Two-electron density-matrix bounds for 1,3,4-oxadiazole (C₂H₂N₂O), (12e, 12o)

The model geometry is planar C2v, with these bond lengths in Å: C1–N1, C2–N2 1.29; each C–O 1.34; N1–N2 1.35; C1–H1, C2–H2 1.07. Angles: C2–O–C1 102°, H1–C1–O 120°. H is the Coulomb Hamiltonian of 12 electrons in the 12 natural orbitals of a ¹A₁ CASSCF/def2-SVP solution, with 12 inner orbitals (7 a₁, 1 b₁, 4 b₂) kept full. This finite model is defined by its integrals in double precision, and its lower bounds say nothing about the continuum.

Orbitals (C2v labels; main atomic weights):
1 (a₁): σ(C–N, C–O); O 2p 32%, C 2p 23%, N 2p 22%
2 (b₂): σ(C–N, C–O); O 2p 34%, N 2p 22%, C 2s 20%
3 (a₁): σ(C–N, C–O); N 2p 35%, O 2p 29%, C 2p 27%
4 (b₂): σ(C–N, C–O); C 2p 36%, N 2p 30%, O 2p 29%
5 (b₁): π(C–N, N–N); N 2p 76%, C 2p 21%
6 (a₂): π(C–N); C 2p 61%, N 2p 39%
7 (b₁): π*(C–N, C–O); C 2p 63%, N 2p 23%
8 (a₂): π*(C–N, N–N); N 2p 61%, C 2p 38%
9 (a₁): σ*(C–N, C–O); C 2s 33%, C 2p 20%, N 2p 16%
10 (b₂): σ*(C–N, C–O); C 2s 41%, N 2p 21%, C 2p 16%
11 (b₂): σ*(C–N, C–O); C 2p 54%, O 2p 18%
12 (a₁): σ*(C–N, C–O); C 2p 47%, O 2s 12%, non-valence 18%

The determinant Φ with occupations |222222000000⟩ lies at −260.4002 hartree. E is H's lowest singlet eigenvalue, in millihartree (mEh) from there, and −E will be called the correlation energy. How closely does each positivity condition bound E, and what does it forbid?

Energy bounds are rounded outwards (lower ones down, upper ones up). The gaps and percentages that follow come from the printed numbers, and are rounded down where marked ≥.

⟨H⟩ is linear in the one- and two-electron density matrices (the moments), so its minimum under conditions that every state obeys is a lower bound, here certified in interval arithmetic. The minimizing moments are called the optimum. With annihilators a, occupations n = a†a and their total N, ⟨B†B⟩ ≥ 0 for any linear combination B of monomials aa (D), a†a† (Q) or a†a (G). For aaa (T1) or a†aa (T2), the three-electron terms cancel in ⟨B†B + BB†⟩ ≥ 0. The moments are spin-invariant, and obey the sum rules ⟨X(N − 12)⟩ = ⟨XS_z⟩ = 0 for X = 1 or a†a. So the 12 electrons form 21 singlet and 45 triplet pairs, as do the 12 holes. The 1,446 distinct moments fill blocks of these sizes.
operators | A₁ | A₂ | B₁ | B₂
D, Q, spin 0 | 26 | 16 | 16 | 20
D, Q, spin 1 | 14 | 16 | 16 | 20
G, spin 0 | 40 | 32 | 32 | 40
G, spin 1 | 40 | 32 | 32 | 40
T1, spin 1/2 | 148 | 138 | 138 | 148
T1, spin 3/2 | 52 | 58 | 58 | 52
T2, spin 1/2 | 448 | 416 | 416 | 448
T2, spin 3/2 | 200 | 196 | 196 | 200

H couples Φ by V = 146 mEh to a function with occupations |222211110000⟩ that lies Δ = 1080 above it, so those two alone reach about Δ/2 − √(V² + Δ²/4) = −19. Full CI (57,008 ¹A₁ functions) gives a state Ψ with the leading weights |222222000000⟩ 0.902, |222211110000⟩ 0.021, |222220200000⟩ 0.010, |222202020000⟩ 0.0065, |222220020000⟩ 0.0065, |222202200000⟩ 0.0026 and occupations 1.986, 1.981, 1.978, 1.977, 1.947, 1.926, 0.063, 0.063, 0.024, 0.022, 0.017, 0.016. Ψ proves E ≤ −180.378 and is numerically exact, so a lower bound's gap to that is its own slack. Among cheaper upper bounds, CISD (193 functions) gives −166.8, CISDT (1,523 functions) gives −167.7 and CISDTQ (7,174 functions) gives −179.87.

In the ladder, Pauli caps each spin orbital at one electron. An eigenvalue is the least value of a condition's mean square over B with coefficients of norm 1, and the last column has those below −10⁻⁵ of the next two conditions, at each optimum.
conditions | E ≥ | gap | gap over −E | seconds | eigenvalues
D | −11104 | 10923.622 | 6056% | 1.1 | Q −3.8, G −24
D+Pauli | −8704 | 8523.622 | 4725% | 1.0 | Q −1.0, G −7.7
DQ | −4205 | 4024.622 | 2231% | 1.0 | G −5.0, T1 −0.50
DG | −208.1 | 27.722 | 15% | 1.3 | Q −0.036, T1 −0.036
DQG | −203.1 | 22.722 | 13% | 1.4 | T1 −0.0087, T2 −0.021
DQG+T1 | −189.80 | 9.422 | 5.2% | 4.1 | T2 −0.0069
DQG+T2 | −181.242 | 0.864 | 0.48% | 39 | –
DQG+T1+T2 | −181.242 | 0.864 | 0.48% | 43 | –

D alone lets orbital 3 [σ(C–N, C–O)] hold 4.64 electrons, and Pauli closes 22% of the D gap.

The D+Pauli optimum violates Q, for example on orbital 2 [σ(C–N, C–O)]. For B = a†₂↑a†₂↓, B†B = (1−n₂↑)(1−n₂↓) = 1 − n₂↑ − n₂↓ + n₂↑n₂↓ has the mean 0.002 in Ψ, but −0.950 in that optimum. In all, Q closes 53% of the D+Pauli gap. Imposing this inequality alone gains next to nothing.

The DQ optimum violates G, for example on orbitals 1 [σ(C–N, C–O)] and 6 [π(C–N)]. For B = a†₁↑a₆↓, B†B = (1−n₁↑)n₆↓ = n₆↓ − n₁↑n₆↓ has the mean 0.006 in Ψ, but −0.840 in that optimum. In all, G closes 99.4% of the DQ gap. Imposing this inequality alone gains next to nothing. All of G on these 2 orbitals gains next to nothing.

The DG optimum violates Q, for example on orbitals 5 [π(C–N, N–N)] and 8 [π*(C–N, N–N)]. Take B₁ = a†₈↑a†₈↓ and B₂ = a†₅↑a†₅↓.
rounded mean of | Ψ | DG
B₁†B₁ = (1−n₈↑)(1−n₈↓) = 1 − n₈↑ − n₈↓ + n₈↑n₈↓ | 0.952 | 0.958
B₂†B₂ = (1−n₅↑)(1−n₅↓) = 1 − n₅↑ − n₅↓ + n₅↑n₅↓ | 0.010 | 0.009
B₁†B₂ = a₈↓a₈↑a†₅↑a†₅↓ = a†₅↑a†₅↓a₈↓a₈↑ | −0.082 | −0.121
In the last column the cross term's size exceeds the Cauchy–Schwarz limit √(0.958×0.009) = 0.093. For B = B₁ + 6B₂, ⟨B†B⟩ = 0.958 + 36×0.009 − 12×0.121 = −0.170, against 0.328 in Ψ. In all, Q closes 18% of the DG gap. Imposing this 2×2 block alone gains next to nothing. All of Q on these 2 orbitals gains next to nothing.

The DQG optimum violates T1, for example on orbitals 5 [π(C–N, N–N)], 6 [π(C–N)] and 8 [π*(C–N, N–N)]. For B = a₈↑a₆↑a₅↑ (braces are anticommutators), {B†, B} = n₅↑n₆↑n₈↑ + (1−n₅↑)(1−n₆↑)(1−n₈↑) = 1 − n₅↑ − n₆↑ − n₈↑ + n₅↑n₆↑ + n₅↑n₈↑ + n₆↑n₈↑ has the mean 0.001 in Ψ, but −0.004 in that optimum. In all, T1 closes 59% of the DQG gap. Imposing this inequality alone gains next to nothing. All of T1 on these 3 orbitals gains next to nothing.

The DQG optimum violates T2, for example on orbitals 5 [π(C–N, N–N)], 6 [π(C–N)], 7 [π*(C–N, C–O)] and 8 [π*(C–N, N–N)]. Take B₁ = a†₅↓a₆↓a₅↑ and B₂ = a†₇↓a₈↓a₅↑.
rounded mean of | Ψ | DQG
{B₁†, B₁} = n₅↑(1−n₅↓)n₆↓ + (1−n₅↑)n₅↓(1−n₆↓) = n₅↓ − n₅↑n₅↓ + n₅↑n₆↓ − n₅↓n₆↓ | 0.0256 | 0.0168
{B₂†, B₂} = n₅↑(1−n₇↓)n₈↓ + (1−n₅↑)n₇↓(1−n₈↓) | 0.0219 | 0.0018
{B₁†, B₂} = [n₅↑ + (1−n₅↑)]a†₆↓a†₇↓a₈↓a₅↓ = a†₆↓a†₇↓a₈↓a₅↓ | 0.0140 | 0.0093
In the last column the cross term's size exceeds the Cauchy–Schwarz limit √(0.0168×0.0018) = 0.0055. For B = B₁ − 2B₂, ⟨B†B + BB†⟩ = 0.0168 + 4×0.0018 − 4×0.0093 = −0.0132, against 0.0572 in Ψ. In all, T2 closes 96% of the DQG gap. Imposing this 2×2 block alone gains next to nothing. All of T2 on these 4 orbitals gives E ≥ −202.4, or 3.2% of the gain from T2.

T2 closes 91% of the DQG+T1 gap. Its eigenvalue −0.0069 at that optimum belongs to B = 0.35 a†₇↑a₈↑a₆↑ + 0.30 a†₇↓a₈↓a₆↑ + 0.29 a†₈↑a₇↑a₆↑ + 0.20 a†₅↓a₆↓a₆↑ − 0.20 n₈↓a₅↑ + …

The optima's moments, here and above, are uncertified. In this selection, n with no arrow counts both spins, and S is an orbital's spin.
rounded mean of | Ψ | DQG+T1+T2 | DQG+T1 | DQG | DQ
n₁ | 1.986 | 1.985 | 1.985 | 1.982 | 1.000
n₂ | 1.981 | 1.980 | 1.978 | 1.975 | 1.000
n₃ | 1.978 | 1.978 | 1.975 | 1.976 | 1.000
n₄ | 1.977 | 1.976 | 1.972 | 1.975 | 1.000
n₅ | 1.947 | 1.947 | 1.945 | 1.937 | 1.000
n₆ | 1.926 | 1.926 | 1.922 | 1.914 | 1.000
n₇ | 0.063 | 0.064 | 0.070 | 0.081 | 1.000
n₈ | 0.063 | 0.064 | 0.067 | 0.069 | 1.000
n₉ | 0.024 | 0.024 | 0.025 | 0.025 | 1.000
n₁₀ | 0.022 | 0.023 | 0.025 | 0.026 | 1.000
n₁₁ | 0.017 | 0.017 | 0.018 | 0.020 | 1.000
n₁₂ | 0.016 | 0.017 | 0.018 | 0.021 | 1.000
a†₇↑a†₇↓a₆↓a₆↑ | −0.102 | −0.102 | −0.105 | −0.128 | 0.003
a†₈↑a†₈↓a₅↓a₅↑ | −0.082 | −0.083 | −0.088 | −0.119 | 0.003
a†₈↑a†₈↓a₆↓a₆↑ | −0.081 | −0.081 | −0.082 | −0.080 | −0.004
S₅·S₆ | −0.015 | −0.015 | −0.012 | −0.006 | 0.000
S₇·S₈ | −0.014 | −0.015 | −0.012 | −0.002 | 0.000

So −181.242 ≤ E ≤ −180.378. CISD provably holds at least 166.8/203.1 ≥ 82.1% of the correlation energy by DQG, and 166.8/181.242 ≥ 92.0% by DQG+T1+T2.